The equation of state of the pair-hopping model on the triangular tube

Spin-½ electrons move on an infinite one-dimensional lattice with sites A, B and C in each cell. Each cell's bonds, with the far end's cell offset in brackets, are of two types:
  α (legs): A–A(1), B–B(1), C–C(1), with t = 1, W = 1
  β (rungs): A–B, A–C, B–C, with t = 1.5, W = 2.25
Each site has four bonds.

  H = Σ_bonds [−t T_ij − W P_ij] + Σ_sites U d_i,

with T_ij = Σ_σ (c†_iσ c_jσ + h.c.), n_i = n_i↑ + n_i↓, d_i = n_i↑ n_i↓ and P_ij = c†_i↑ c†_i↓ c_j↓ c_j↑ + h.c. Here U = 4. Let e(n) be the ground-state energy per site at n electrons per site. What do bounds on it prove about the chemical potential, the charge gap at n = 2/3 and phase separation?

Bounds are rounded outwards (lower ones down, upper ones up), the lines' intercepts down and trial values Φ up; a tiny safety margin can shift even round values. Percentages come from the printed numbers.

Lower bounds come from Anderson's argument. In a symmetry-averaged state equivalent terms have equal means, so one cell of H − μ Σ n_i has the same mean as any cluster operator h with the same total coefficient for each type of term. That mean is at least the lowest level of h over all particle numbers. All sites are equivalent. The coefficients are optimized on the sites A0 B0 C0 A1, and then on A0 B0 C0 A1 B1 C1 A2 B2, there with T_ij and S_i·S_j allowed on further pairs (S_i the spin at i), in 8 s a point. Sites are named by position, so B1 is site B of cell 1. Upper bounds are from matrix-product states of bond dimension up to 56. The gap between the two is given relative to the energy that the upper bound gains over uncorrelated sites, filled at random so as to minimize just the on-site terms.

At n = 2/3, with sites numbered from 1 as listed, the coefficients on four sites, at μ = 0.07, round to
  h = −3 T_14 − 4.04(T_12 + T_13)/2 − 0.46 T_23 − 3 P_14 − 6.12(P_12 + P_13)/2 − 0.63 P_23 + 7.43 d_1 + 3.59(d_2 + d_3)/2 + 0.98 d_4 + 1.26 n_1 − 2.07(n_2 + n_3)/2 + 0.6 n_4.
With 0, 1, 2, … electrons the lowest levels are about 0.00, −3.98, −8.448, −8.450, −8.452, −7.81, −6.94, 1.08, 11.58. The proved minimum gives e ≥ [−8.4523 + 0.07 × 2]/3 ≥ −2.771. A separate certificate, not shown, has less rounded coefficients, and its own minimum over all particle numbers gives −2.770.

The table's other lower bounds, including all those on 8 sites, come from separate certificates that are not shown. Unless stated otherwise, what follows uses the better lower bound in each row. Each certificate holds at every density, as a line of slope μ below e(n).
n | lower bound, 4 sites | lower bound, 8 sites | upper bound | uncorrelated sites | gap | the better bound's line
1/6 | −0.894 | −0.866 | −0.819 | 0 | 5.7% | −0.001 − 5.193n
1/3 | −1.788 | −1.570 | −1.468 | 0 | 6.9% | −0.57 − 3.001n
2/3 | −2.770 | −2.084 | −2.073 | 0 | 0.53% | −1.948 − 0.204n
1 | −2.468 | −1.691 | −1.516 | 0 | 12% | −3.858 + 2.167n
4/3 | −1.132 | −0.517 | −0.347 | 1.333 | 10% | −6.864 + 4.76n
5/3 | 1.308 | 1.442 | 1.568 | 2.667 | 11% | −10.307 + 7.049n
11/6 | 2.654 | 2.689 | 2.738 | 3.333 | 8.2% | −11.721 + 7.86n
Exactly, e(0) = 0 and e(2) = 4.

Since e is convex, its slopes on either side of n lie between those of any chords to a lower and a higher density. The best chords give:
  n = 1/6: μ ≥ (−0.866 − 0)/(1/6) ≥ −5.20 and μ ≤ (−1.468 + 0.866)/(1/6) ≤ −3.61
  n = 1/3: μ ≥ (−1.570 + 0.819)/(1/6) ≥ −4.51 and μ ≤ (−2.073 + 1.570)/(1/3) ≤ −1.50
  n = 2/3: μ ≥ (−2.084 + 1.468)/(1/3) ≥ −1.85 and μ ≤ (−1.516 + 2.084)/(1/3) ≤ 1.71
  n = 1: μ ≥ (−1.691 + 2.073)/(1/3) ≥ 1.14 and μ ≤ (−0.347 + 1.691)/(1/3) ≤ 4.04
  n = 4/3: μ ≥ (−0.517 + 1.516)/(1/3) ≥ 2.99 and μ ≤ (1.568 + 0.517)/(1/3) ≤ 6.26
  n = 5/3: μ ≥ (1.442 + 0.347)/(1/3) ≥ 5.36 and μ ≤ (4 − 1.442)/(1/3) ≤ 7.68
  n = 11/6: μ ≥ (2.689 − 1.568)/(1/6) ≥ 6.72 and μ ≤ (4 − 2.689)/(1/6) ≤ 7.87
The charge gap at n = 2/3, the jump of the slope, is at most 1.71 + 1.85 = 3.56. Chords cannot show that it is positive.

If two densities coexist, e is linear between them. That rules out these pairs, and any that enclose them:
  0 and 1/3: mixed with weights 1/2 and 1/2, they have energy at least −0.785, but e(1/6) ≤ −0.819;
  1/6 and 2/3: mixed with weights 2/3 and 1/3, they have energy at least −1.272, but e(1/3) ≤ −1.468;
  1/3 and 1: mixed with weights 1/2 and 1/2, they have energy at least −1.631, but e(2/3) ≤ −2.073;
  2/3 and 4/3: mixed with weights 1/2 and 1/2, they have energy at least −1.301, but e(1) ≤ −1.516;
  1 and 5/3: mixed with weights 1/2 and 1/2, they have energy at least −0.125, but e(4/3) ≤ −0.347;
  4/3 and 11/6: mixed with weights 1/3 and 2/3, they have energy at least 1.620, but e(5/3) ≤ 1.568.

At a given μ the density minimizes e − μn. A line a + sn and a trial value Φ of e − μn then require a + (s − μ)n ≤ Φ.
  At μ = −2.5 the state with n = 1/3 reaches −0.634, so n ≥ (−0.634 + 0.001)/(−5.193 + 2.5) ≥ 0.23 and n ≤ (−0.634 + 1.948)/(−0.204 + 2.5) ≤ 0.58.
  At μ = 0 the state with n = 2/3 reaches −2.073, so n ≥ (−2.073 + 1.948)/(−0.204) ≥ 0.61 and n ≤ (−2.073 + 3.858)/2.167 ≤ 0.83.
  At μ = 2.5 the state with n = 1 reaches −4.016, so n ≥ (−4.016 + 1.948)/(−0.204 − 2.5) ≥ 0.76 and n ≤ (−4.016 + 6.864)/(4.76 − 2.5) ≤ 1.27.
  At μ = 5 the state with n = 4/3 reaches −7.013, so n ≥ (−7.013 + 3.858)/(2.167 − 5) ≥ 1.11 and n ≤ (−7.013 + 10.307)/(7.049 − 5) ≤ 1.61.